A sum of squares for the XY model on a triangle with a tail

Each site has a spin ½ with Pauli matrices X, Y, Z, and a string is a product of these. Enclose the lowest eigenvalue E₀ of
  (a) H = X₁X₂ + 3X₁X₃ + 3X₂X₃ + 4X₃X₄ + 3Y₁Y₂ + 2Y₁Y₃ + 2Y₂Y₃ + 3Y₃Y₄
  (b) H = −X₁X₂ − X₁X₃ − X₂X₃ − X₃X₄ + Y₁Y₂ + Y₁Y₃ + Y₂Y₃ + Y₃Y₄
  (c) H = 3X₁X₂ + X₁X₃ + X₂X₃ + X₃X₄ − 3Y₁Y₂ − 3Y₁Y₃ − 3Y₂Y₃ + Y₃Y₄

Bounds are rounded outwards (lower ones down, upper ones up). Unless stated otherwise, percentages come from the rounded numbers as printed.

(a) Giving each term its own lowest eigenvalue, E₀ ≥ −21. The aim is to write the energy as a constant plus squares A†A, whose means cannot be negative. H is unchanged by the site permutation (1 2). Average the ground state over the group that this generates, and write ≃ between operators that then have equal means. Then H ≃ X₁X₂ + 6X₁X₃ + 4X₃X₄ + 3Y₁Y₂ + 4Y₁Y₃ + 3Y₃Y₄. In A†A, two strings with real coefficients leave a cross term only if they commute, and a relative factor i reverses that. Take
  A₁ = 2X₁X₃ + iX₁Y₂Z₃ − Z₁Z₃ + 2X₁X₄
    A₁†A₁ = 10 + 4Y₂Y₃ + 4Y₁Y₃ + 8X₃X₄ + 2Y₁Y₂ ≃ 10 + 8Y₁Y₃ + 8X₃X₄ + 2Y₁Y₂
  A₂ = 2Y₁Y₃ + 8Y₂Y₃ − 4iX₁Y₂Z₃ − 2Z₂Z₃ + 3Y₂Y₄
    A₂†A₂ = 97 + 32Y₁Y₂ + 12Y₁Y₂Y₃Y₄ + 64X₁X₃ + 32X₂X₃ + 48Y₃Y₄ + 16X₁X₂ ≃ 97 + 32Y₁Y₂ + 12Y₁Y₂Y₃Y₄ + 96X₁X₃ + 48Y₃Y₄ + 16X₁X₂
Let W = 8A₁†A₁ + A₂†A₂, and compare it with the energy term by term:
operator | coefficient in W | in 16H
X₁X₂ | 16 | 16
X₁X₃ | 96 | 96
X₃X₄ | 8·8 = 64 | 64
Y₁Y₂ | 8·2 + 32 = 48 | 48
Y₁Y₃ | 8·8 = 64 | 64
Y₃Y₄ | 48 | 48
Y₁Y₂Y₃Y₄ | 12 | 0
1 | 8·10 + 97 = 177 | 0
So 16H ≃ W − 177 − 12Y₁Y₂Y₃Y₄. As ⟨W⟩ ≥ 0 and no string's mean exceeds 1 in size, E₀ ≥ (−177 − 12)/16 = −189/16 = −11.8125.

For an upper bound, take the state with X₁X₂ = Y₁Y₂ = X₃X₄ = Y₃Y₄ = −1. Only products of the fixed strings have nonzero means, so ⟨X₁X₃⟩ = ⟨X₂X₃⟩ = ⟨Y₁Y₃⟩ = ⟨Y₂Y₃⟩ = 0. This gives ⟨H⟩ = −1 + 4·(−1) + 3·(−1) + 3·(−1) = −11.

Hence −11.8125 ≤ E₀ ≤ −11, a gap of 7.4% of the trial energy's depth below the spectrum's mean (at 0). Numerically (uncertified) E₀ ≈ −11.6036, so the upper bound has 74% of the slack. Of the unrounded lower bound's slack in the ground state, in shares rounded to add up, the squares in turn hold 62%, 38%, and the leftover terms 0%.

(b) Term by term, E₀ ≥ −8. Average as before. Then H ≃ −X₁X₂ − 2X₁X₃ − X₃X₄ + Y₁Y₂ + 2Y₁Y₃ + Y₃Y₄. Take
  A₁ = 12Y₁Y₃ + 2Y₂Y₃ + 8iY₁X₂Z₃ + 2X₂X₄ + 5Y₁Y₄
    A₁†A₁ = 241 + 48Y₁Y₂ − 192X₂X₃ + 48Y₁X₂Y₃X₄ + 120Y₃Y₄ + 20Y₁Y₂Y₃Y₄ ≃ 241 + 48Y₁Y₂ − 192X₁X₃ + 48Y₁X₂Y₃X₄ + 120Y₃Y₄ + 20Y₁Y₂Y₃Y₄
  A₂ = 5 + 7Y₁Y₂ + 10Y₁Y₃ − 2iY₁Z₂X₃ + 5iZ₁Y₂X₃ + 4iZ₁X₂Y₃ + 5iY₁Z₃X₄
    A₂†A₂ = 244 + 70Y₁Y₂ + 100Y₁Y₃ + 140Y₂Y₃ + 28X₂X₃ − 70X₁X₃ − 100X₁X₂ − 100X₃X₄ − 50X₁Y₂Y₃X₄ + 40X₁X₂X₃X₄ ≃ 244 + 70Y₁Y₂ + 240Y₁Y₃ − 42X₁X₃ − 100X₁X₂ − 100X₃X₄ − 50Y₁X₂Y₃X₄ + 40X₁X₂X₃X₄
Let W = A₁†A₁ + A₂†A₂:
operator | in W | in 120H
X₁X₂ | −100 | −120
X₁X₃ | −192 − 42 = −234 | −240
X₃X₄ | −100 | −120
Y₁Y₂ | 48 + 70 = 118 | 120
Y₁Y₃ | 240 | 240
Y₃Y₄ | 120 | 120
Y₁X₂Y₃X₄ | 48 − 50 = −2 | 0
Y₁Y₂Y₃Y₄ | 20 | 0
X₁X₂X₃X₄ | 40 | 0
1 | 241 + 244 = 485 | 0
So 120H ≃ W − 485 − 20X₁X₂ − 6X₁X₃ − 20X₃X₄ + 2Y₁Y₂ + 2Y₁X₂Y₃X₄ − 20Y₁Y₂Y₃Y₄ − 40X₁X₂X₃X₄. Thus E₀ ≥ (−485 − 20 − 6 − 20 − 2 − 2 − 20 − 40)/120 = −119/24 ≥ −4.9584.

For an upper bound, start from the state with X₁X₂ = X₃X₄ = 1, Y₁Y₂ = Y₃Y₄ = −1. With c = cos θ and s = sin θ, U = exp(iθG/2) has U†PU = cP + i·sPG if P anticommutes with G. Apply U for
  G = Y₁Z₂X₃, c₁ = 21/29, s₁ = −20/29
Only products of the fixed strings have nonzero means in the starting state, so ⟨X₁X₂⟩ = ⟨X₃X₄⟩ = 1, ⟨X₁X₃⟩ = ⟨X₂X₃⟩ = −s₁ = 20/29, ⟨Y₁Y₂⟩ = ⟨Y₃Y₄⟩ = −c₁ = −21/29, ⟨Y₁Y₃⟩ = ⟨Y₂Y₃⟩ = 0. This gives ⟨H⟩ = −1 − 20/29 − 20/29 − 1 − 21/29 − 21/29 = −140/29 ≤ −4.8275.

Hence −4.9584 ≤ E₀ ≤ −4.8275, a gap of 2.7% of the trial energy's depth below the spectrum's mean (at 0). Numerically E₀ ≈ −4.8990, so the upper bound has 55% of the slack. The squares hold 20%, 15%, and the leftover terms 65%.

(c) Term by term, E₀ ≥ −16. Average as before. Then H ≃ 3X₁X₂ + 2X₁X₃ + X₃X₄ − 3Y₁Y₂ − 6Y₁Y₃ + Y₃Y₄. Take
  A₁ = 3Y₁Y₃ − 3Y₂Y₃ − iY₁X₂Z₃ − Z₁Z₃
    A₁†A₁ = 20 − 18Y₁Y₂ + 6X₂X₃ + 6X₁X₃ + 2X₁X₂ ≃ 20 − 18Y₁Y₂ + 12X₁X₃ + 2X₁X₂
  A₂ = 4X₁X₃ + 10X₂X₃ + 9Z₂Z₃ + X₂X₄
    A₂² = 198 + 80X₁X₂ + 8X₁X₂X₃X₄ − 180Y₂Y₃ + 20X₃X₄ ≃ 198 + 80X₁X₂ + 8X₁X₂X₃X₄ − 180Y₁Y₃ + 20X₃X₄
Let W = 5A₁†A₁ + A₂²:
operator | in W | in 30H
X₁X₂ | 5·2 + 80 = 90 | 90
X₁X₃ | 5·12 = 60 | 60
X₃X₄ | 20 | 30
Y₁Y₂ | 5·(−18) = −90 | −90
Y₁Y₃ | −180 | −180
Y₃Y₄ | 0 | 30
X₁X₂X₃X₄ | 8 | 0
1 | 5·20 + 198 = 298 | 0
So 30H ≃ W − 298 + 10X₃X₄ + 30Y₃Y₄ − 8X₁X₂X₃X₄. Thus E₀ ≥ (−298 − 10 − 30 − 8)/30 = −173/15 ≥ −11.5334.

For an upper bound, start from the state with X₁X₂ = X₃X₄ = Y₃Y₄ = −1, Y₁Y₂ = 1. Apply U for
  G = X₁Z₂Y₃, c₁ = 3/5, s₁ = 4/5
Then ⟨X₁X₂⟩ = ⟨X₃X₄⟩ = −c₁ = −3/5, ⟨X₁X₃⟩ = ⟨X₂X₃⟩ = 0, ⟨Y₁Y₂⟩ = 1, ⟨Y₁Y₃⟩ = ⟨Y₂Y₃⟩ = s₁ = 4/5, ⟨Y₃Y₄⟩ = −1. This gives ⟨H⟩ = 3·(−3/5) − 3/5 − 3 − 3·(4/5) − 3·(4/5) − 1 = −56/5 = −11.2.

Hence −11.5334 ≤ E₀ ≤ −11.2, a gap of 3.0% of the trial energy's depth below the spectrum's mean (at 0). Numerically E₀ ≈ −11.2579, so the lower bound has 83% of the slack. The squares hold 27%, 16%, and the leftover terms 57%.